Building a superpotential for a Coulomb potential with a Gaussian core, one function at a time

In the continuum in three dimensions, H = −½∇² + V(r) in atomic units, with V(r) = −1/r + 0.5e^(−r²). Bound the lowest level E with ℓ = 0 and with ℓ = 1 by factorizing H. Errors are relative to the binding energy.

Bounds are rounded outwards (lower ones down, upper ones up). Errors come from the printed numbers, unless stated otherwise.

For ℓ = 0 and any φ(r), let A = d/dr − 1/r + φ. On reduced radial functions H = ½A†A + L, where L = V + ½(φ′ + 2φ/r − φ²), so E ≥ inf L (Barta), as A†A ≥ 0. If the solution of Au = 0 has a finite norm and energy, it gives the upper bound ⟨L⟩. Maximizing inf L is a convex problem. Of 27 candidate terms, each step adds the one that does best and can be rounded and proved in interval arithmetic, with near ties going to the shorter formula. A few of the others, picked by rank, are compared with it, using unrounded and uncertified optima. The tables give each step's bounds, L at a few radii, and the time to round and prove the lower bound. Errors are measured from the middle of the node count's interval.

1. Alone, 1/(5 + r) leaves an error of 19%. Using e^(−0.2r) instead would make it 1.2 times as large, and using a constant instead would make it 1.6 times as large. With φ = 5/(5 + r), L = −1/r + 5/(r(5 + r)) − 15/(5 + r)² + 0.5e^(−r²) ≥ −0.458, tightest at r ≈ 1.6. Here u = r (5 + r)⁻⁵.
2. Adding r e^(−r) removes 34% of the error. That gain would be 98% as large with r e^(−r²), 23% with 1/√r and 13% with a constant. With φ = 7/(5 + r) − 0.9r e^(−r), L = −1/r + 7/(r(5 + r)) − 28/(5 + r)² − 1.35e^(−r) + 0.45r e^(−r) + 6.3r e^(−r)/(5 + r) − 0.405r²e^(−2r) + 0.5e^(−r²) ≥ −0.433, tightest at r ≈ 1.3. Here u = r (5 + r)⁻⁷ exp(−0.9e^(−r) − 0.9r e^(−r)).
3. Adding r/√(0.25 + r²) removes 89% of the error. That gain would be 99% as large with 1/(0.5 + r), 90% with r e^(−0.2r) and under 1% with 1/r. With φ = 5.24/(5 + r) − 1.056r e^(−r) + 0.327r/√(0.25 + r²), φ′ = −5.24/(5 + r)² + 1.056(r − 1)e^(−r) + 0.654/(1 + 4r²)^(3/2) and L ≥ −0.3894, tightest at r ≈ 0.36, 1.4 and 3.9.

A validated node count gives −0.3841971 < E < −0.3841970.
step | lower | error | upper | error | L(0.2) | L(0.84) | L(1.7) | L(2.9) | L(6) | time
1 | −0.458 | 19% | −0.366 | 4.7% | −0.267 | −0.364 | −0.456 | −0.367 | −0.215 | 10 ms
2 | −0.433 | 13% | −0.3802 | 1.0% | 0.332 | −0.419 | −0.424 | −0.373 | −0.280 | 30 ms
3 | −0.3894 | 1.4% | −0.384161 | 0.0094% | −0.3767 | −0.3826 | −0.3871 | −0.3819 | −0.3598 | 0.3 s

Refitting without one term multiplies the final unrounded error by ∞ (1/(5 + r)), 14 (r e^(−r)) and 9.1 (r/√(0.25 + r²)). At step 3 the dual optimum (uncertified), the lowest-energy distribution that these terms can't rule out, puts probabilities 0.0963, 0.6594 and 0.2443 at r ≈ 0.3594, 1.435 and 3.945. Its ⟨r⟩ ≈ 1.94 and ⟨V⟩ ≈ −0.705 compare with the true 1.87 and −0.704.

For ℓ = 1, L = V + ½(φ′ + 4φ/r − φ²).

1. Alone, a constant leaves an error of 2.4%. Using 1/(20 + r) instead would make it 4.5 times as large, and using e^(−0.05r) instead would make it 5.2 times as large. With φ = 0.5, L = 0.5e^(−r²) − 0.125 ≥ −0.125, tightest at r = ∞. Here u = r² exp(−0.5r).

A validated node count gives −0.122012 < E < −0.122011.
step | lower | error | upper | error | L(1) | L(2.9) | L(4.8) | L(7.5) | L(10) | time
1 | −0.125 | 2.4% | −0.12156 | 0.37% | 0.0589 | −0.1249 | −0.1250 | −0.1250 | −0.1250 | 4 ms

These factorizations alone put the excitation energy between 0.2591 and 0.2679.